Casimir inequalities for the spin-(2, ½, ½, 2) Heisenberg chain of linked tetrahedra

Each cell n ∈ ℤ has spins aₙ, bₙ, cₙ and dₙ of lengths 2, ½, ½ and 2 (ħ = 1), and

H = Σₙ [aₙ·bₙ + aₙ·cₙ + aₙ·dₙ + bₙ·cₙ + bₙ·dₙ + cₙ·dₙ + dₙ·aₙ₊₁].

Bound the ground-state energy per cell, e, in exact rationals by adding angular momenta.

Bounds are rounded outwards (lower ones down, upper ones up), but a fraction's decimal after ≈ is rounded to the nearest. The gap and percentages come from the printed bounds, and the one after “at most” is rounded up.

Averaged over n, let x = ⟨aₙ·bₙ + aₙ·cₙ + bₙ·dₙ + cₙ·dₙ⟩/4, y = ⟨aₙ·dₙ⟩, z = ⟨bₙ·cₙ⟩ and u = ⟨dₙ·aₙ₊₁⟩, so that e = 4x + y + z + u. A block here is two groups of spins, with one coupling inside each and one between them. The pairs in a group of total length A add up to [A(A + 1) − Σs(s + 1)]/2, and groups of lengths A ≥ B have a scalar product in [−B(A + 1), AB]. A block's lowest level, averaged over its images under the lattice's symmetries, is a linear inequality on the means, and a linear program combines these.

Single bonds give x ≥ −3/2, y ≥ −6, z ≥ −3/4 and u ≥ −6, so e ≥ −6 − 6 − 3/4 − 6 = −75/4 = −18.75.

Blocks of three spins:
- With a₁ + d₁ of length 0, 1, 2, 3 or 4, 4 b₁·(a₁ + d₁) + a₁·d₁ is at least −6, −9, −9, −8 or −6, so 8x + y ≥ −9 (the last optimum had −18).
- With b₁ + c₁ of length 0 or 1, a₁·(b₁ + c₁) + 3 b₁·c₁ is at least 0 − 9/4 = −9/4 or −3 + 3/4 = −9/4, so 2x + 3z ≥ −9/4 (was −21/4).
- d₁·(a₁ + a₂) ≥ −2×(4 + 1), so y + u ≥ −10 (was −12).
Then e = (5/12)(8x + y) + (1/3)(2x + 3z) + (7/12)(y + u) + (5/12)u ≥ −15/4 − 3/4 − 35/6 − 5/2 = −77/6 ≈ −12.8333. An optimal point is x = −5/8, y = −4, z = −1/3, u = −6.

Blocks of four spins:
- With a₁ + c₁ + d₁ of length ½, 3/2, 5/2, 7/2 or 9/2, 3 b₁·(a₁ + c₁ + d₁) + a₁·c₁ + a₁·d₁ + c₁·d₁ is at least −33/4, −33/4, −29/4, −21/4 or −9/4, so 8x + y + 3z ≥ −33/4 (was −10).
Then e = (1/6)(8x + y) + (1/3)(8x + y + 3z) + (1/2)(y + u) + (1/2)u ≥ −3/2 − 11/4 − 5 − 3 = −49/4 = −12.25. An optimal point is x = −5/8, y = −4, z = 1/4, u = −6. Such blocks of five or six gain nothing in x, y, z and u alone.

Bring in the uncoupled p = ⟨bₙ·aₙ₊₁ + cₙ·aₙ₊₁ + dₙ·bₙ₊₁ + dₙ·cₙ₊₁⟩/4 and q = ⟨aₙ·aₙ₊₁ + dₙ·dₙ₊₁⟩/2, which must cancel in the end:
- With a₁ + b₁ + c₁ + a₂ of length 0, 1, 2, 3, 4 or 5, 2 d₁·(a₁ + b₁ + c₁ + a₂) + a₁·b₁ + a₁·c₁ + a₁·a₂ + b₁·c₁ + b₁·a₂ + c₁·a₂ is at least −27/4, −47/4, −63/4, −67/4, −67/4 or −63/4, so 6x + 2y + z + 2u + 2p + q ≥ −67/4.
- With a₁ + b₁ + c₁ of length 1, 2 or 3, −a₂·(a₁ + b₁ + c₁) + a₁·b₁ + a₁·c₁ + b₁·c₁ is at least −2 − 11/4 = −19/4, −4 − 3/4 = −19/4 or −6 + 9/4 = −15/4, so 2x + z − 2p − q ≥ −19/4.
Then e = (1/2)(6x + 2y + z + 2u + 2p + q) + (1/2)(2x + z − 2p − q) ≥ −67/8 − 19/8 = −43/4 = −10.75. An optimal point is x = 0, y = −4, z = −3/4, u = −6, p = 0, q = 4.

All two-group blocks of up to six among seven consecutive spins (ordered a₁, b₁, c₁, d₁, a₂, …), with 11 unknowns, stay at −43/4. The uncoupled p and q were picked with hindsight, by trying subsets of the means in this program's certificate.

From above, take products of blocks in which two groups at full length are coupled to their least total spin. The projection theorem gives the moments, and a bond between blocks has their product. Periods of 1 and 2 cells were searched.
- Single spins, repeated every cell: point a₁, c₁ up and b₁, d₁ down. Then x = (−2×1 + 2×1)/4 = 0, y = −4, z = −1/4 and u = −4, so e ≤ −33/4 = −8.25.
- Pairs, repeated every cell: couple b₁ with c₁ to a singlet, so that ⟨b₁·c₁⟩ = −3/4; point a₁ up and d₁ down. Then x = 0, y = −4, z = −3/4 and u = −4, so e ≤ −35/4 = −8.75.
- Up to four spins, repeated every two cells: couple b₁ with c₁ to a singlet, so that ⟨b₁·c₁⟩ = −3/4; likewise b₂ with c₂; couple d₁ + d₂ (spin 4) with a₂ to total spin 2, pointing down, so that, for example, ⟨d₁·a₂⟩ = −5, ⟨dᶻ₁⟩ = −5/3 and ⟨aᶻ₂⟩ = 4/3; point a₁ up. Then x = 0, y = (−10/3 − 5)/2 = −25/6, z = −3/4 and u = (−5 − 10/3)/2 = −25/6, so e ≤ −109/12 ≈ −9.0833.

Numerically, locally translation-invariant density matrices on 7 spins certify e ≥ −10.75001 (2 s for the best cluster tried), and a matrix-product state of bond dimension 32 certifies e ≤ −10.267 (3 s). The gap between the rational bounds −43/4 and −109/12 is 1.67, about 16% of |e| ≈ 10.267. By the numerical bounds, the rational lower bound's own error is at most 29% of that gap.

The matrix-product state has x = 0.000, y = −4.756, z = −0.750, u = −4.761, p = 0.000 and q = 3.472 (uncertified). Its excess over −43/4, which includes its own error, is the sum of each inequality's slack times its multiplier:

inequality | slack | multiplier | product
6x + 2y + z + 2u + 2p + q ≥ −67/4 | 0.438 | 1/2 | 0.219
2x + z − 2p − q ≥ −19/4 | 0.528 | 1/2 | 0.264

These products, from the rounded means, add up to 0.483.

With coupling J on the u bonds, e = 4x + y + z + Ju. Keep to coupled pairs. Other blocks then matter too:
- (a₁ + b₁ + d₁)² ≥ 3/4 (spin ½ or more) puts its three pairs' sum at or above (3/4 − 2×6 − 3/4)/2, so 2x + y ≥ −6.

J | optimal x, y, z, u | e ≥
0 to 1/2 | −1/2, −5, 1/4, −5 | −27/4 − 5J
1/2 to 4 | −5/8, −4, 1/4, −6 | −25/4 − 6J